Free energy of the four-state Potts ferromagnet on the diamond lattice with two types of bond

The infinite diamond lattice has sites A and B in each cell (x,y,z). With a bare letter meaning cell 0, the bonds of type 1 are the translates of A–B, A–B(−1,0,0) and A–B(0,−1,0); those of type 2 are the translates of A–B(0,0,−1). Each site has one of the colours a, b, c, d, and δᵢⱼ is 1 for equal colours and 0 otherwise. The Boltzmann weight has a factor (5/2)^δᵢⱼ for each bond of type 1 and 2^δᵢⱼ for each bond of type 2. Z sums these weights on a box of N sites with free boundaries. Bound p = lim (ln Z)/N, which is −βf per site.

Bounds are rounded outwards (lower ones down, upper ones up). Gaps and percentages come from the printed numbers.

Give the states a, b, c, d independent probabilities (13/16, 1/16, 1/16, 1/16) on every site. By Gibbs–Bogoliubov, p is at least any state's entropy plus its mean log weight, here 0.68857 + (129/128) ln(5/2) + (43/128) ln 2, so p ≥ 1.8448.

Order the sites by z, then y, then x, then letter, and write the weight as a product of one factor W per site, which depends on that site and on a few earlier ones, its shield. Summing over the last site turns its W into a number R(shield), and so on backwards, so each site multiplies Z by between min R and max R. Moving a positive factor from some sites in one W to their translates in another leaves p unchanged, and can make R more even. Each site is numbered 0, and its shield 1, 2, … is the first k of its list, but always includes those before the semicolon, with which it interacts.
A: B(−1,0,0), B(0,−1,0), B(0,0,−1); B(1,−1,0), B(0,1,−1), B(1,0,−1), B(1,1,−1), B(2,−1,0)
B: A; B(1,−1,0), B(0,1,−1), B(1,0,−1), B(−1,0,0), B(1,1,−1), B(2,−1,0), B(0,2,−1)
Shield states are listed up to permuting the colours.

With nothing moved, only the sites that interact with site 0 matter.
A: W = (5/2)^(δ₀₁ + δ₀₂) · 2^δ₀₃, so R(aaa) = 25/2 + 3 = 31/2, R(aab) = 25/4 + 2 + 2 = 41/4, R(aba) = R(abb) = 5 + 5/2 + 2 = 19/2, R(abc) = 2×5/2 + 2 + 1 = 8.
B: W = (5/2)^δ₀₁, and R = 5/2 + 3 = 11/2 always.
Hence 8 × 11/2 ≤ e^(2p) ≤ 31/2 × 11/2, and 1.892 ≤ p ≤ 2.223.

At k = 2, move factors from 1,2 of A to 0,2 of B.
A: W = (5/2)^(δ₀₁ + δ₀₂) · 2^δ₀₃ · (3/4)^δ₁₂, so R(aaa) = 75/8 + 3×3/4 = 93/8, R(aab) = 75/16 + 3/2 + 2×3/4 = 123/16, R(aba) = R(abb) = 5 + 5/2 + 2 = 19/2, R(abc) = 2×5/2 + 2 + 1 = 8.
B: W = (5/2)^δ₀₁ · (4/3)^δ₀₂, so R(aa) = 10/3 + 3 = 19/3, R(ab) = 5/2 + 4/3 + 2 = 35/6.
Hence 123/16 × 35/6 ≤ e^(2p) ≤ 93/8 × 19/3, and 1.901 ≤ p ≤ 2.150.

At k = 3, move factors from 1,2 of A to 0,2 of B and 2,3 of A to 0,3 of B.
A: W = (5/2)^(δ₀₁ + δ₀₂) · 2^δ₀₃ · (3/4)^δ₁₂ · (4/5)^δ₂₃, so R(aaa) = 15/2 + 3×3/5 = 93/10, R(aab) = 75/16 + 3/2 + 2×3/4 = 123/16, R(aba) = 5 + 5/2 + 2 = 19/2, R(abb) = 2 + 4 + 2×4/5 = 38/5, R(abc) = 2×5/2 + 2 + 1 = 8.
B: W = (5/2)^δ₀₁ · (4/3)^δ₀₂ · (5/4)^δ₀₃, so R(aaa) = 25/6 + 3 = 43/6, R(aab) = 10/3 + 5/4 + 2 = 79/12, R(aba) = 25/8 + 4/3 + 2 = 155/24, R(abb) = 5/2 + 5/3 + 2 = 37/6, R(abc) = 5/2 + 4/3 + 5/4 + 1 = 73/12.
Hence 38/5 × 73/12 ≤ e^(2p) ≤ 19/2 × 43/6, and 1.916 ≤ p ≤ 2.111.

At k = 4, move factors from 1,2 of A to 0,2 of B; 1,3 of A to 0,4 of B; 2,3 of A to 0,3 of B and 1,2 of B to 0,4 of A.
A: W = (5/2)^(δ₀₁ + δ₀₂) · 2^δ₀₃ · (3/4)^δ₁₂ · (9/11)^(δ₁₃ + δ₂₃) · (13/12)^δ₀₄, so R(aaaa) = 6.799 + 3×0.502 = 8.305, R(aaab) = 7.824, R(aaba) = 8.078, R(aabb) = 7.813, R(aabc) = 4.6875 + 1.5000 + 0.8125 + 0.7500 = 7.750, R(abaa) = R(abbb) = 8.114, R(abab) = R(abba) = 7.943, R(abac) = R(abbc) = 7.841, R(abca) = R(abcb) = 8.208, R(abcc) = 8.167, R(abcd) = 8.083.
B: W = (5/2)^δ₀₁ · (4/3)^δ₀₂ · (11/9)^(δ₀₃ + δ₀₄) · (12/13)^δ₁₂, so R(aaaa) = 4.5964 + 3×0.9231 ≈ 7.366, R(aaab) = R(aaba) = 6.735, R(aabb) = 6.302, R(aabc) = 3.077 + 2×1.128 + 0.923 = 6.256, R(abaa) = 7.068, R(abab) = R(abba) = 6.685, R(abac) = R(abca) = 6.611, R(abbb) = 6.492, R(abbc) = R(abcb) = 6.352, R(abcc) = 6.327, R(abcd) = 6.278.
Hence, rounding outwards, 7.750 × 6.256 ≤ e^(2p) ≤ 8.306 × 7.366, and 1.940 ≤ p ≤ 2.057.

Next, arbitrary moved factors are optimized for each side separately, the lower one by a local search. The upper bound is then the Markov entropy decomposition, which replaces the entropy per site by that of a site given its shield. Gaps are relative to Δ = p − 1.8165, the gain over uniformly random states, which is 0.171 at the midpoint of the best bounds.
k | shield states | p ≥ | p ≤ | gap/Δ | time
1 | 6 | 1.892 | 2.223 | 194% | 0.1 s
2 | 7 | 1.917 | 2.105 | 110% | 0.1 s
3 | 10 | 1.932 | 2.105 | 101% | 0.2 s
4 | 30 | 1.955 | 2.025 | 41% | 0.3 s
5 | 102 | 1.960 | 2.023 | 37% | 0.5 s
6 | 374 | 1.965 | 2.006 | 24% | 1 s
7 | 1,430 | 1.967 | 2.006 | 23% | 6 s
8 | 5,590 | 1.968 | 2.006 | 22% | 4 s

Adding B(1,−1,0) for A and B(1,0,−1) for B at k = 4 divides the gap by 2.5, while adding B(2,−1,0) for A and B(0,2,−1) for B at k = 8 removes 2.6% of it. The Bethe approximation, 1.9755, is not excluded by the bounds. At k = 6, the upper bound is 2.223 with nothing moved, no better with one-site factors, 2.015 with pairs and 2.006 with triples, as with all factors.

The local distribution that attains the k = 8 upper bound has, uncertified, ⟨δᵢⱼ⟩ = 0.537 on type 1 and ⟨δᵢⱼ⟩ = 0.515 on type 2, against 0.672 and 0.672 in the product state. With the weight 2^(δᵢⱼ) changed to w^(δᵢⱼ), w = 1 gives p ≤ 1.965 and w = 4 gives p ≤ 2.223. As p is convex in ln w, with slope (1/2)⟨δᵢⱼ⟩ on type 2, chords to p ≥ 1.968 prove 0.008 ≤ ⟨δᵢⱼ⟩ ≤ 0.74, averaged over bonds of type 2.